The order of the low levels of two electrons on five charges 3/2 (line, R = 1.5 bohr)

Two electrons move in the continuum around fixed point charges: X(1), X(2), X(3), X(4) and X(5) lie on a line in that order, with spacing R, where R = 1.5. In atomic units Ĥ = h₁ + h₂ + 1/r₁₂, with h = −∇²/2 − (3/2)/r_X(1) − (3/2)/r_X(2) − (3/2)/r_X(3) − (3/2)/r_X(4) − (3/2)/r_X(5). Energies omit the Coulomb energy among the centres, 4·(9/4)/1.5 + 3·(9/4)/3 + 2·(9/4)/4.5 + (9/4)/6 = 9.625. The point group is D∞h, of whose rotations about the z axis only multiples of 45° are used to sort the states. Levels are numbered 1¹Σg⁺, 2¹Σg⁺, … in each sector. How much of their order can be proved?

Bounds are rounded outwards (lower ones down, upper ones up). Gaps come from the printed numbers.

The states of h below −1.38 are counted by the eigenvalues above 1 of its Birman–Schwinger kernel. Expanding that in 1425 Sturmians, with a bound on the rest, shows that eigenvalue number 24 is at most 0.996, so there are only 23: 5×σg + 4×σu + 3×πu + 2×πg + δg + δu. Gaussian orbitals |i⟩ approximate those, and 2×σg + σu + πg more allow for correlation. Bounds on their residuals prove h ≥ Σ eᵢ|i⟩⟨i| − 1.38(1 − P), where P projects on all 28. These are the main ones used below, with their radius about the centre of charge, their mean inverse distance from each kind of centre (which shows where they sit) and their e:

orbital | √⟨r²⟩ | ⟨1/r_X(1)⟩ | ⟨1/r_X(2)⟩ | ⟨1/r_X(3)⟩ | e
1σg | 1.31 | 0.38 | 0.83 | 1.28 | −4.288
1σu | 1.96 | 0.52 | 0.97 | 0.61 | −3.885
2σg | 2.27 | 0.65 | 0.68 | 0.86 | −3.436
2σu | 2.82 | 0.82 | 0.57 | 0.47 | −2.896
3σg | 2.7 | 0.70 | 0.71 | 0.69 | −2.559
1πu | 1.9 | 0.33 | 0.53 | 0.66 | −2.552
1πg | 2.5 | 0.38 | 0.50 | 0.46 | −2.187

Without repulsion a configuration has its bare energy, the sum of its e. A state with an electron outside P is only known to lie above −4.288 − 1.38 = −5.668, a ceiling on every bound from these orbitals. Bazley's projection restores part of the repulsion: by Cauchy–Schwarz, 1/r₁₂ is at least the operator that is (Q r₁₂ Q)⁻¹ on a set Q of configurations and 0 elsewhere, so that replacement lowers every level. Here Q holds all 784 products, and the true Ĥ in the same space gives upper bounds (40 s). Each gap is relative to the level's distance below the one-electron ion at −4.285.

level | leading configuration (uncertified) | its bare energy | lower | upper | gap
1¹Σg⁺ | (1σg)² 84% | −4.288 − 4.288 = −8.576 | −7.921 | −7.890 | 0.86%
1³Σu⁺ | 1σg 1σu 97% | −4.288 − 3.885 = −8.173 | −7.767 | −7.755 | 0.35%
1¹Σu⁺ | 1σg 1σu 87% | −4.288 − 3.885 = −8.173 | −7.492 | −7.450 | 1.3%
1³Σg⁺ | 1σg 2σg 97% | −4.288 − 3.436 = −7.724 | −7.288 | −7.274 | 0.47%
2¹Σg⁺ | (1σu)² 53% | −3.885 − 3.885 = −7.770 | −7.283 | −7.236 | 1.6%
3¹Σg⁺ | 1σg 2σg 54% | −4.288 − 3.436 = −7.724 | −7.016 | −6.963 | 2.0%
2³Σu⁺ | 1σu 2σg 93% | −3.885 − 3.436 = −7.321 | −6.947 | −6.930 | 0.64%
3³Σu⁺ | 1σg 2σu 95% | −4.288 − 2.896 = −7.184 | −6.791 | −6.775 | 0.64%
2¹Σu⁺ | 1σg 2σu 52% | −4.288 − 2.896 = −7.184 | −6.779 | −6.727 | 2.1%
3¹Σu⁺ | 1σu 2σg 58% | −3.885 − 3.436 = −7.321 | −6.604 | −6.540 | 2.8%
2³Σg⁺ | 1σu 2σu 52% | −3.885 − 2.896 = −6.781 | −6.466 | −6.440 | 1.2%
4¹Σg⁺ | 1σu 2σu 43% | −3.885 − 2.896 = −6.781 | −6.452 | −6.410 | 2.0%
5¹Σg⁺ | (2σg)² 36% | −3.436 − 3.436 = −6.872 | −6.372 | −6.304 | 3.4%
1³Πu | 1σg 1πu 96% | −4.288 − 2.552 = −6.840 | −6.371 | −6.350 | 1.0%
3³Σg⁺ | 1σg 3σg 55% | −4.288 − 2.559 = −6.847 | −6.335 | −6.299 | 1.8%
1¹Πu | 1σg 1πu 90% | −4.288 − 2.552 = −6.840 | −6.313 | −6.273 | 2.0%
1¹Πg | 1σg 1πg 61% | −4.288 − 2.187 = −6.475 | −6.125 | −6.113 | 0.66%
1³Πg | 1σg 1πg 68% | −4.288 − 2.187 = −6.475 | −6.106 | −6.092 | 0.77%

The same calculation puts every other level at −6.081 or above, so exactly 8·1 + 2·2 + 6·3 + 2·6 = 42 states lie lower, counting each level's spin and spatial degeneracy. The proved order is 1¹Σg⁺ < 1³Σu⁺ < 1¹Σu⁺ < {1³Σg⁺, 2¹Σg⁺} < 3¹Σg⁺ < 2³Σu⁺ < {3³Σu⁺, 2¹Σu⁺} < 3¹Σu⁺ < {2³Σg⁺, 4¹Σg⁺} < {5¹Σg⁺, 1³Πu, 3³Σg⁺, 1¹Πu} < 1¹Πg < 1³Πg, with chains of overlapping enclosures in braces. Within braces, 1³Πu lies below 3³Σg⁺ and 1¹Πu. Repulsion puts 2¹Σu⁺ below 3¹Σu⁺, although 1σg 2σu starts 0.137 above 1σu 2σg.

Separate Temple–Lehmann bounds with correlated Gaussians narrow 1¹Σg⁺ to [−7.893729, −7.893623], 1³Σu⁺ to [−7.7555416, −7.7554919], 1¹Σu⁺ to [−7.456250, −7.456131], 2³Σu⁺ to [−6.9329, −6.9316] and 3³Σu⁺ to [−6.7782, −6.7763].

Where one configuration makes up at least half of both a triplet and a singlet of the same symmetry, the best of these enclosures test Hund's rule. The means are those of the pure configuration in each spin:

configuration | levels | ⟨r₁₂⟩ | ⟨1/r₁₂⟩ | singlet − triplet | lower level
1σg 1σu | 1³Σu⁺, 1¹Σu⁺ | 2.66, 1.60 | 0.438, 0.848 | [0.2992419, 0.2994106] | triplet
1σg 2σg | 1³Σg⁺, 3¹Σg⁺ | 2.47, 2.23 | 0.473, 0.753 | [0.258, 0.325] | triplet
1σu 2σg | 2³Σu⁺, 3¹Σu⁺ | 3.33, 1.91 | 0.395, 0.764 | [0.3276, 0.3929] | triplet
1σg 2σu | 3³Σu⁺, 2¹Σu⁺ | 2.88, 2.81 | 0.420, 0.531 | [−0.0027, 0.0512] | undecided
1σg 1πu | 1³Πu, 1¹Πu | 2.27, 2.03 | 0.518, 0.642 | [0.037, 0.098] | triplet
1σg 1πg | 1³Πg, 1¹Πg | 2.66, 2.63 | 0.444, 0.489 | [−0.033, −0.007] | singlet